An acceptor in a cubic valence band

The Luttinger parameters are γ₁ = 1, γ₂ = 0.3 and γ₃ = 0.2. With spin-3/2 matrices J, in effective atomic units, H = 0.875p² − 0.3Σ_a p_a²J_a² − 0.2Σ_(a<b) p_ap_b(J_aJ_b + J_bJ_a) − 1/r. Enclose E, the lowest level with F_z = L_z + J_z ≡ 1/2 mod 4 and even parity, in the 3D continuum.

Bounds, including intermediate ones, are rounded outwards (lower ones down, upper ones up); even an exact value may get a small safety margin. Gaps and percentages come from the printed numbers.

The bands' inverse masses are 0.4 and 1.6 along [001], and 0.6 and 1.4 along [111]. The kinetic energy is ½p·Gp for a 12×12 matrix G, whose symmetric choice has eigenvalues 0.02918 (×4), 1 (×2), 1.371 (×4) and 2.2 (×2). The momenta commute, so 0.4iε_abc J_c can be added to G_ab for free, which makes them 0.4 (×6), 0.8 (×4) and 3.2 (×2).

The kinetic energy is at least 0.1995p², and the sector's lowest Coulomb level has n = 1, so E ≥ −1/(2·0.399·1²) ≥ −1.2532. From above, the trial function e^(−λr) with nℓ, m, spin = 1s, 0, 1/2 has ⟨H⟩ = 0.5λ² − λ, and λ = 1 gives E ≤ −0.5.

To prove E ≥ ε, show that H − ε has no negative eigenvalue. For a share t of the kinetic energy, write H − ε = [t(p² + λ²)/2 − 1/r] + W. The bracket is diagonal in the Sturmians, which are Coulomb functions with the common exponent λ and ⟨1/r⟩ = 1. Its entries are tλn − 1, with n = radial nodes + ℓ + 1, so only the first few are negative. W is a sum of squares ‖Xψ‖². Projecting each Xψ on a few Sturmians can only lower it, and leaves a finite matrix (Bazley–Fox).

Take t = 0.39, λ = 1.95 and ε = −0.7415, so that W = ½p·(G − 0.39)p + 0.0000125. Drop the last term, which is positive. Let c₁ to c₈ be ψ's coefficients on (nℓ, m, spin) = (1s, 0, 1/2), (2s, 0, 1/2), (3s, 0, 1/2), (3d, 2, −3/2), (3d, 1, −1/2), (3d, 0, 1/2), (3d, −1, 3/2), (3d, −2, −3/2). The bracket is nonnegative on all others, and on these it gives
  −0.2395c₁² + 0.521c₂² + 1.2815c₃² + 1.2815c₄² + 1.2815c₅² + 1.2815c₆² + 1.2815c₇² + 1.2815c₈².
Projected on n ≤ 2, the term in p·(G − t)p adds
  0.4461(c₁ − (√3/3)c₃ + 0.9465c₄ − (20√6/61)c₆ + (80√3/183)c₇ + (20√3/183)c₈)²
  + 1.073(c₄ − 0.6297c₅ + 0.6375c₆ − 0.2980c₇ − 0.07450c₈)²
  + 0.4131(c₅ − 0.1139c₆ + 0.5347c₇ − 0.1218c₈)²
  + 0.1583(c₆ − 0.3244c₇ + 1.149c₈)²
  + 0.2552(c₇ − 0.007074c₈)²
  + 0.06500(c₈)².
The sum has the diagonal 0.207, 0.521, 1.43, 2.75, 2.12, 2.17, 2.02, 1.58. Eliminating c₈ down to c₁ gives the pivots 1.58, 2.02, 2.02, 1.97, 2.50, 1.37, 0.521, 0.011. With no negative pivots, E ≥ −0.7415.

Now every square is projected on n ≤ N + 1 and ℓ ≤ max ℓ + 1. The upper bound is Rayleigh–Ritz's on n ≤ N, with its own λ, and both are checked in interval arithmetic.
N | max ℓ | functions | λ | t | lower | upper | gap/binding | seconds, given λ
1 | 0 | 1 | 1.9 | 0.398 | −0.726 | −0.50 | 0.35 | 0.1
2 | 1 | 2 | 1.9 | 0.39 | −0.713 | −0.50 | 0.33 | 0.1
3 | 2 | 8 | 1.9 | 0.36 | −0.667 | −0.632 | 0.054 | 0.1
5 | 4 | 29 | 1.9 | 0.36 | −0.6514 | −0.6415 | 0.015 | 0.2
7 | 5 | 59 | 1.9 | 0.35 | −0.6475 | −0.64324 | 0.0066 | 0.2
10 | 6 | 156 | 1.9 | 0.35 | −0.6454 | −0.64377 | 0.0025 | 0.3
14 | 7 | 268 | 1.9 | 0.35 | −0.64448 | −0.64387 | 9.5e-4 | 0.6
20 | 8 | 640 | 1.9 | 0.35 | −0.64413 | −0.64391 | 3.4e-4 | 2
The binding energy obeys 0.64391 ≤ −E ≤ 0.64413, and relative gaps use its lower end. The earlier lower bounds fall short of the best upper one by 95% (G's least eigenvalue) and 15% (the worked projection).

Keeping only the lowest angular momenta, at N = 14 and the same λ, with t searched afresh:
max ℓ | its weight in ψ at N = 20 (uncertified) | lower | upper
0 | 0.8914 | −0.684 | −0.49
2 | 0.1073 | −0.6456 | −0.6414
4 | 0.0012 | −0.64453 | −0.64362

The best Ritz function's moments (uncertified), with the first trial's in brackets, are ⟨1/r⟩ ≈ 1.29 (1.00), ⟨r⟩ ≈ 1.21 (1.50), ⟨p²⟩ ≈ 2.06 (1.00), ⟨J_z⟩ ≈ 0.433 (0.500) and ⟨J_z²⟩ ≈ 0.398 (0.250).

Other levels, bounded the same way:
sector | level | lower | upper | level − E ≥ | ≤
F_z ≡ 3/2 mod 4, even | 1 | −0.64423 | −0.64389 | −0.00032 | 0.00024
F_z ≡ 3/2 mod 4, odd | 1 | −0.23121 | −0.23118 | 0.41270 | 0.41295
F_z ≡ 1/2 mod 4, odd | 1 | −0.23121 | −0.23118 | 0.41270 | 0.41295

Varying a factor on γ₂ and γ₃:
factor | binding at least | at most
0.3 | 0.50992 | 0.51012
0.6 | 0.54261 | 0.54284
0.9 | 0.60948 | 0.60977
1 | 0.64391 | 0.64413